26 free fermions in a floor plan of twelve rectangles

· · A B ·
· C D E ·
F G H I J
· K L · ·

The lettered columns are 2, 2, 2, 3 and 2 wide, and the rows, from the top, 3, 2, 3 and 2 high. Spinless fermions fill the lowest 26 levels λₙ of the continuum −∇² in their union, which has hard walls. Bound each level and the total energy. What would spin change?

Bounds are rounded outwards (lower ones down, upper ones up). Gaps and percentages come from the printed bounds.

With area 70, the Li–Yau bound on the sum is 2π×26²/70 ≥ 60.67. Cutting the region into rectangles, and freeing each side that isn't entirely wall, lowers every level. A rectangle's levels are π² times the sum of (half-waves/length)² along x and y:

piece | size | hard on | levels/π²
ABDE | 5×5 | right, top | (1/10)² + (1/10)² = 1/50; (1/10)² + (3/10)² = 1/10; (3/10)² + (1/10)² = 1/10; (3/10)² + (3/10)² = 9/50; (1/10)² + (1/2)² = 13/50; (1/2)² + (1/10)² = 13/50; (3/10)² + (1/2)² = 17/50; (1/2)² + (3/10)² = 17/50; (1/10)² + (7/10)² = 1/2; (1/2)² + (1/2)² = 1/2; (7/10)² + (1/10)² = 1/2; too high: (3/10)² + (7/10)² = 29/50
C | 2×2 | left, top | (1/4)² + (1/4)² = 1/8; too high: (1/4)² + (3/4)² = 5/8
F | 2×3 | left, bottom, top | (1/4)² + (1/3)² = 25/144; too high: (1/4)² + (2/3)² = 73/144
GHKL | 4×5 | bottom | 0 + (1/10)² = 1/100; (1/4)² + (1/10)² = 29/400; 0 + (3/10)² = 9/100; (1/4)² + (3/10)² = 61/400; 0 + (1/2)² = 1/4; (1/2)² + (1/10)² = 13/50; (1/4)² + (1/2)² = 5/16; (1/2)² + (3/10)² = 17/50; 0 + (7/10)² = 49/100; (1/2)² + (1/2)² = 1/2; too high: (1/4)² + (7/10)² = 221/400
IJ | 5×3 | right, bottom | (1/10)² + (1/6)² = 17/450; (3/10)² + (1/6)² = 53/450; (1/10)² + (1/2)² = 13/50; (1/2)² + (1/6)² = 5/18; (3/10)² + (1/2)² = 17/50; (1/2)² + (1/2)² = 1/2; too high: (7/10)² + (1/6)² = 233/450

Hard partitions raise every level:

piece | size | levels/π²
ABDE | 5×5 | (1/5)² + (1/5)² = 2/25; (1/5)² + (2/5)² = 1/5; (2/5)² + (1/5)² = 1/5; (2/5)² + (2/5)² = 8/25; (1/5)² + (3/5)² = 2/5; (3/5)² + (1/5)² = 2/5; (2/5)² + (3/5)² = 13/25; (3/5)² + (2/5)² = 13/25; (1/5)² + (4/5)² = 17/25; (4/5)² + (1/5)² = 17/25; too high: (3/5)² + (3/5)² = 18/25
C | 2×2 | (1/2)² + (1/2)² = 1/2; too high: (1/2)² + 1 = 5/4
FGHIJ | 11×3 | (1/11)² + (1/3)² = 130/1089; (2/11)² + (1/3)² = 157/1089; (3/11)² + (1/3)² = 202/1089; (4/11)² + (1/3)² = 265/1089; (5/11)² + (1/3)² = 346/1089; (6/11)² + (1/3)² = 445/1089; (1/11)² + (2/3)² = 493/1089; (2/11)² + (2/3)² = 520/1089; (7/11)² + (1/3)² = 562/1089; (3/11)² + (2/3)² = 565/1089; (4/11)² + (2/3)² = 628/1089; (8/11)² + (1/3)² = 697/1089; (5/11)² + (2/3)² = 709/1089; too high: (6/11)² + (2/3)² = 808/1089
KL | 4×2 | (1/4)² + (1/2)² = 5/16; (1/2)² + (1/2)² = 1/2; too high: (3/4)² + (1/2)² = 13/16

Crouzeix–Raviart levels μₙ on triangles of diameter at most h give 1/λₙ ≤ 1/μₙ + (0.1893h)² (Liu). This proves λ₂₉ ≥ 6.38, which lets the Lehmann–Goerisch method turn 28 piecewise polynomial Ritz functions into lower bounds. Level by level, there are four lower bounds and two upper ones:

n | ≥ cut | ≥ enclosing 11×10 box | ≥ Liu | ≥ Lehmann | ≤ Ritz | ≤ partitioned
1 | 0.098 | 0.180 | 0.375 | 0.37806 | 0.37807 | 0.790
2 | 0.197 | 0.424 | 0.704 | 0.70869 | 0.70870 | 1.179
3 | 0.372 | 0.476 | 0.969 | 0.97679 | 0.97681 | 1.423
4 | 0.715 | 0.721 | 1.235 | 1.24501 | 1.24502 | 1.831
5 | 0.888 | 0.832 | 1.488 | 1.50492 | 1.50493 | 1.974
6 | 0.986 | 0.969 | 1.696 | 1.70698 | 1.70699 | 1.974
7 | 0.986 | 1.128 | 1.850 | 1.86664 | 1.86666 | 2.402
8 | 1.162 | 1.214 | 2.045 | 2.06131 | 2.06133 | 3.085
9 | 1.233 | 1.403 | 2.476 | 2.49904 | 2.49905 | 3.136
10 | 1.505 | 1.622 | 2.569 | 2.59355 | 2.59356 | 3.159
11 | 1.713 | 1.660 | 2.702 | 2.73520 | 2.73522 | 3.948
12 | 1.776 | 1.699 | 2.950 | 2.98387 | 2.98388 | 3.948
13 | 2.467 | 1.905 | 3.327 | 3.37544 | 3.37548 | 4.034
14 | 2.566 | 2.137 | 3.431 | 3.47660 | 3.47663 | 4.469
15 | 2.566 | 2.193 | 3.593 | 3.64185 | 3.64189 | 4.713
16 | 2.566 | 2.313 | 3.955 | 4.01028 | 4.01034 | 4.935
17 | 2.566 | 2.433 | 3.990 | 4.04475 | 4.04478 | 4.935
18 | 2.741 | 2.548 | 4.364 | 4.42954 | 4.42960 | 5.094
19 | 3.084 | 2.793 | 4.420 | 4.49681 | 4.49688 | 5.121
20 | 3.355 | 2.884 | 4.620 | 4.70294 | 4.70302 | 5.133
21 | 3.355 | 2.927 | 4.882 | 4.97516 | 4.97532 | 5.133
22 | 3.355 | 3.035 | 4.989 | 5.08198 | 5.08220 | 5.692
23 | 3.355 | 3.201 | 5.304 | 5.40817 | 5.40856 | 6.317
24 | 4.836 | 3.331 | 5.482 | 5.58601 | 5.58652 | 6.426
25 | 4.934 | 3.618 | 5.782 | 5.89241 | 5.89354 | 6.712
26 | 4.934 | 3.634 | 5.941 | 6.05858 | 6.06077 | 6.712

Below, bracketing sums the cut and partitioned columns, and the finer Liu row and the last row sum theirs. The other rows are separate runs. Rows with a polynomial degree use Lehmann–Goerisch and Ritz, on meshes that are plain or graded towards the re-entrant corners. Liu's totals are compared with the last upper bound.

method | size | total ≥ | total ≤ | gap/upper | time
bracketing | 5 and 4 pieces | 58 | 105 | 45% | –
Liu, h = 1.0 | 480 edges | 70.38 | – | 19% | 70 ms
Liu, h = 0.25 | 7968 edges | 85.13 | – | 1.5% | 1.2 s
degree 2 | 145 functions | no bound, as Ritz value 28 is 7.114 | 93.31 | – | 10 ms
degree 3 | 343 functions | 80.5 | 87.1 | 7.6% | 40 ms
degree 3, graded | 853 functions | 83.7 | 86.8 | 3.6% | 70 ms
degree 5, graded | 3891 functions | 86.4405 | 86.4458 | 0.0061% | 0.4 s

With spin ½, the 26 particles can share orbitals.

up, down | lower | upper | share of the polarized energy
25, 1 | 80.760 | 80.764 | 93%
24, 2 | 75.576 | 75.579 | 87%
23, 3 | 70.967 | 70.969 | 82%
22, 4 | 66.803 | 66.805 | 77%
21, 5 | 63.226 | 63.228 | 73%
20, 6 | 59.958 | 59.960 | 69%
19, 7 | 57.122 | 57.123 | 66%
18, 8 | 54.686 | 54.688 | 63%
17, 9 | 52.756 | 52.757 | 61%
16, 10 | 51.305 | 51.306 | 59%
15, 11 | 50.030 | 50.031 | 58%
14, 12 | 49.372 | 49.373 | 57%
13, 13 | 49.271 | 49.272 | 57%